Driven two-photon Jaynes–Cummings model: lowest level of a sector

A doublet (σz = ±1, σ₊ = σ₋† = |↑⟩⟨↓|) couples to an untruncated oscillator a. In units of a's quantum,
H = a†a + σz + 0.4(a²σ₊ + a†²σ₋) + (σ₊ + σ₋).
Enclose the lowest energy E among the states that H connects to |0,↓⟩ (no quanta).

Bounds are rounded outwards (lower ones down, upper ones up). Gaps, misses and percentage errors come from the printed numbers.

a²σ₊ annihilates |0,↓⟩, and σ₊ and a†²σ₋ alternately generate |0,↓⟩, |0,↑⟩, |2,↓⟩, |2,↑⟩, |4,↓⟩, …. In this chain d(n) = ⟨n|H|n⟩ and β(n) = ⟨n−1|H|n⟩², counting sites from 0.
|2j,↓⟩: d(2j) = 2j − 1, β(2j) = 0.16(2j)(2j−1).
|2j,↑⟩: d(2j+1) = 2j + 1, β(2j+1) = 1.
Thus d = −1, 1, 1, 3, 3, 5, 5, 7, … and β = 0, 1, 0.32, 1, 1.92, 1, 4.8, 1, ….

For any weight q > 0, a link can lower the energy by at most qψ(n)² + (β/q)ψ(n−1)², by a completed square. So H ≥ diag R, with R(n) = d(n) − q(n) − β(n+1)/q(n+1) and q(0) = 0. The weights q(2j) = 2j and q(2j+1) = 2 give
R(2j) = 2j − 1 − 2j − 0.5 = −1.5,
R(2j+1) = 2j + 1 − 2 − 0.16(2j+1) = 1.68j − 1.16.
So R = −1.5, −1.16, −1.5, 0.52, −1.5, … and E ≥ R(0) = −1.5.

Now keep sites 0 to 4 exact. For the tail, q(2j) = 0.8(2j) and q(2j+1) = 3.2 give
R(2j) = 2j − 1 − 0.8(2j) − 0.3125 = 0.4j − 1.3125,
R(2j+1) = 2j + 1 − 3.2 − 0.2(2j+1) = 1.6j − 2.4.
Beyond site 4, R(n) ≥ R(6) = −0.1125 ≥ x = −1.438, so there the pivots of H − x, eliminated inwards by p(n) = d(n) − x − β(n+1)/p(n+1), are at least q(n). From q(5) = 3.2, rounding down:
p(4): 4.438 − 1/3.2 → 4.125
p(3): 4.438 − 1.92/4.125 → 3.972
p(2): 2.438 − 1/3.972 → 2.186
p(1): 2.438 − 0.32/2.186 → 2.291
p(0): 0.438 − 1/2.291 → 0.001
All are positive, so E ≥ −1.438. The state ψ = (50, −22, 6, −1) has Σψ² = 3021 and Σdψ² = −2500 + 484 + 36 + 3 = −1977, and the links subtract 2(1100√1 + 132√0.32 + 6√1) ≥ 2361.3, so ⟨H⟩ ≤ (−1977 − 2361.3)/3021 ≤ −1.436.

The coupling lowers the level by S = d(0) − E ≈ 0.437. Each row is a separate certificate, whose pivots keep more digits than the worked ones.
last site kept | lower (pivots) | upper (chain cut there) | gap/S | time
1 | −1.446 | −1.414 | 0.073 | 3 ms
2 | −1.4374 | −1.4342 | 0.0073 | 2 ms
3 | −1.43675 | −1.43636 | 8.9e-4 | 3 ms
4 | −1.436647 | −1.436624 | 5.3e-5 | 3 ms
5 | −1.4366372 | −1.4366351 | 4.8e-6 | 3 ms
6 | −1.436636616 | −1.436636532 | 1.9e-7 | 4 ms

The bound −1.5 misses by 14% of S, of which 87% is ⟨R⟩ − R(0) and 13% the dropped squares. Uncertified, ⟨a†a⟩ ≈ 0.0228 and ⟨σz⟩ ≈ −0.682.

Second-order perturbation theory about site 0 gives −1 − 1/2 ≈ −1.500, which is too low by 14% of S. Fourth order adds (1/2²)(1/2 − 0.32/2) ≈ 0.085, and the sum, −1.415, is too high by 5.0% of S.

With the couplings scaled by λ, new round weights, and the miss and S taken from each row's upper bound:
λ | bound from the least R | E | its miss/S
0.25 | −1.031250 | [−1.030926, −1.030925] | 1.1%
0.5 | −1.12500 | [−1.12013, −1.12012] | 4.1%
1.5 | −1.9000 | [−1.8774, −1.8773] | 2.6%
2 | −2.600 | [−2.403, −2.402] | 14%